Bounds from closed walks for the mass-imbalanced Hubbard model on the two-leg ladder at n = 1

Spin-½ electrons move on an infinite one-dimensional lattice with sites A and B in each cell. Each cell's bonds, with the far end's cell offset in brackets, are of two types:
  α (legs): A–A(1), B–B(1), with t↑ = 1, t↓ = 0.2
  β (rungs): A–B, with t↑ = 2, t↓ = 0.4
Each site has three bonds.

  H = Σ_bonds [−t↑ T↑_ij − t↓ T↓_ij] + Σ_sites U d_i,

with T↑_ij = c†_i↑ c_j↑ + h.c., T↓_ij = c†_i↓ c_j↓ + h.c., n_i = n_i↑ + n_i↓ and d_i = n_i↑ n_i↓. Here U = 4. There is n = 1 electron per site, with any magnetization, and e is the ground-state energy per site. What do closed walks prove about e and ⟨d⟩?

Bounds are rounded outwards (lower ones down, upper ones up). Gaps come from the printed bounds, as does the percentage after “at least”, which is rounded down.

The Langer–Mattis bound. The lattice is bipartite, so averaging over particle–hole conjugation makes every ⟨n_iσ⟩ = ½. Then b_iσ = (2n_i,−σ − 1)c_iσ has {b, b†} = 1 and ⟨{c, b†}⟩ = 0, so c and b obey Pauli's principle as two orbitals would. Since d = (c†b + b†c)/4 + n_σ/2, H is quadratic in them apart from U/4 per site, and a level ε of the spin-up hopping matrix gives the block [[ε, 5/6], [5/6, 0]] for spin up and 0.2 times that for spin down, with U shared in the ratio of the hoppings. Filling the negative levels gives
  e ≥ 1 − avg √(0.36ε² + 1),
where avg is the mean over that matrix's spectrum. Freezing the down spins on either sublattice, with equal probability, puts the up spins in a staggered potential ±2, so
  e ≤ 1 − avg √(0.25ε² + 1).

At wave number k the levels solve ε² + (4 cos k)ε − 2 + 2 cos 2k = 0. Let w count the walks of j steps to each site, weighted by the product of their t. Then Σw², averaged over the start, is M_2j = avg ε^2j.
  From A (and likewise B), by j:
    1: 2 on B; 1 on A(−1), A(1). Σw² = 6.
    2: 6 on A; 4 on B(−1), B(1); 1 on A(−2), A(2). Σw² = 70.
    3: 20 on B; 15 on A(−1), A(1); 6 on B(−2), B(2); 1 on A(−3), A(3). Σw² = 924.
    4: 70 on A; 56 on B(−1), B(1); 28 on A(−2), A(2); 8 on B(−3), B(3); 1 on A(−4), A(4). Σw² = 12870.
    5: 252 on B; 210 on A(−1), A(1); 120 on B(−2), B(2); 45 on A(−3), A(3); 10 on B(−4), B(4); 1 on A(−5), A(5). Σw² = 184756.
    6: 924 on A; 792 on B(−1), B(1); 495 on A(−2), A(2); 220 on B(−3), B(3); 66 on A(−4), A(4); 12 on B(−5), B(5); 1 on A(−6), A(6). Σw² = 2704156.
So M_2 = 6, M_4 = 70, M_6 = 924, M_8 = 12870, M_10 = 184756 and M_12 = 2704156.

In x = ε², the square root has negative even derivatives and positive odd ones. So Gauss's quadrature overestimates its mean, and Radau's, with an extra node at x = 0, underestimates it.
  One Gauss node, at M_2: e ≥ 1 − √(0.36 × 6 + 1) ≥ −0.7777.
  One Radau node, at M_4/M_2 = 35/3 with weight M_2²/M_4 = 18/35: 1 − (17/35) × 1 − (18/35)√(0.25 × 35/3 + 1) gives e ≤ −0.5035.
More nodes are zeros of the orthogonal polynomials P_(j+1) = εP_j − a_j P_(j−1), with a_j = 6, 17/3, 161/51, 12723/2737, ≈3.5343, ≈4.3985. Numbers marked ≈ are rounded from exact fractions, which the later steps use. An equation with ≈ has rounded coefficients, and the nodes solve the exact one. Each sum is of weight × square root, and its bound is certified from unrounded values.
  Gauss, to M_6: 17x² − 252x + 322 = 0 at 1.41234 and 13.41119; 0.61766 × 1.22819 + 0.38234 × 2.41413 ≈ 1.68162, so e ≥ −0.6817.
  Radau, to M_8: 161x² − 3135x + 11781 = 0 at 5.08670 and 14.38535; 0.35999 × 1.00000 + 0.34487 × 1.50721 + 0.29514 × 2.14391 ≈ 1.51254, so e ≤ −0.5125.
  Gauss, to M_10: 4241x³ − 97570x² + 532521x − 283910 = 0 at 0.59668, 7.55039 and 14.85929; 0.48131 × 1.10218 + 0.27289 × 1.92825 + 0.24580 × 2.51979 ≈ 1.67605, so e ≥ −0.6761.
  Radau, to M_12: x³ − 27.405x² + 211.21x − 388.8 ≈ 0 at 2.68390, 9.54676 and 15.17425; 0.29800 × 1.00000 + 0.27262 × 1.29266 + 0.22162 × 1.84030 + 0.20776 × 2.18942 ≈ 1.51313, so e ≤ −0.5131.
Walks of 16 steps give −0.6756 ≤ e ≤ −0.5131, and of 24 or 32 steps give −0.6755 ≤ e ≤ −0.5131, in <0.1 s. By Radau's rule the lower formula is at most −0.6754.

Anderson's bound instead spreads one cell of H − μN over equivalent terms of an operator h on the sites A0 B0 A1 B1 A2 B2, numbered from 1, and takes its lowest level over all particle numbers. Sites are named by position, so B1 is site B of cell 1. The best weights, at μ = 2.3, round to
  h = −0.4(T↓_13 + T↓_24 + T↓_35 + T↓_46)/4 − 0.09(T↓_12 + T↓_56)/2 − 0.31 T↓_34 − 2(T↑_13 + T↑_24 + T↑_35 + T↑_46)/4 − 0.57(T↑_12 + T↑_56)/2 − 1.43 T↑_34 + 1.7(d_1 + d_2 + d_5 + d_6)/4 + 6.3(d_3 + d_4)/2 − 1.25(n_1 + n_2 + n_5 + n_6)/4 − 3.35(n_3 + n_4)/2.
With 0, 1, 2, … electrons the lowest levels are about 0.00, −3.29, −4.41, −5.00, −5.40, −5.64, −5.861, −5.840, −5.80, −5.60, −5.21, −4.29, −1.20. The proved minimum gives e ≥ [−5.8607 + 2.3 × 2]/2 ≥ −0.6304.
Below, U varies, and the best bounds' gap is relative to |upper bound|. The upper bound is the better of the frozen state and a staggered Fermi sea.
U | Langer–Mattis | cluster | upper bound | gap
1 | −1.0131 | −1.0037 | −0.9556 | 5.0%
2 | −0.8742 | −0.8499 | −0.7491 | 13%
4 | −0.6755 | −0.6304 | −0.5131 | 23%
8 | −0.4471 | −0.3936 | −0.3252 | 21%
16 | −0.2545 | −0.2147 | −0.1797 | 19%
The cluster is better in every row. At large U the two formulas tend to −4.32/|U| and −3/|U|.

At U = 4, a matrix-product state of bond dimension 100 improves the upper bound to −0.6086, so at least 58% of the gap between the two 32-step bounds lies on the upper side. Thus −0.6304 ≤ e ≤ −0.6086. The lower bound comes from the cluster, as worked above. Since e is concave in U with slope ⟨d⟩, the chord to U = 8 gives ⟨d⟩ ≥ (−0.3936 + 0.6086)/4 ≥ 0.053, and that to U = 2 gives ⟨d⟩ ≤ (−0.6086 + 0.8499)/2 ≤ 0.121. Uncertified, the lower formula's slope is 0.080, and the best trial state has 0.084.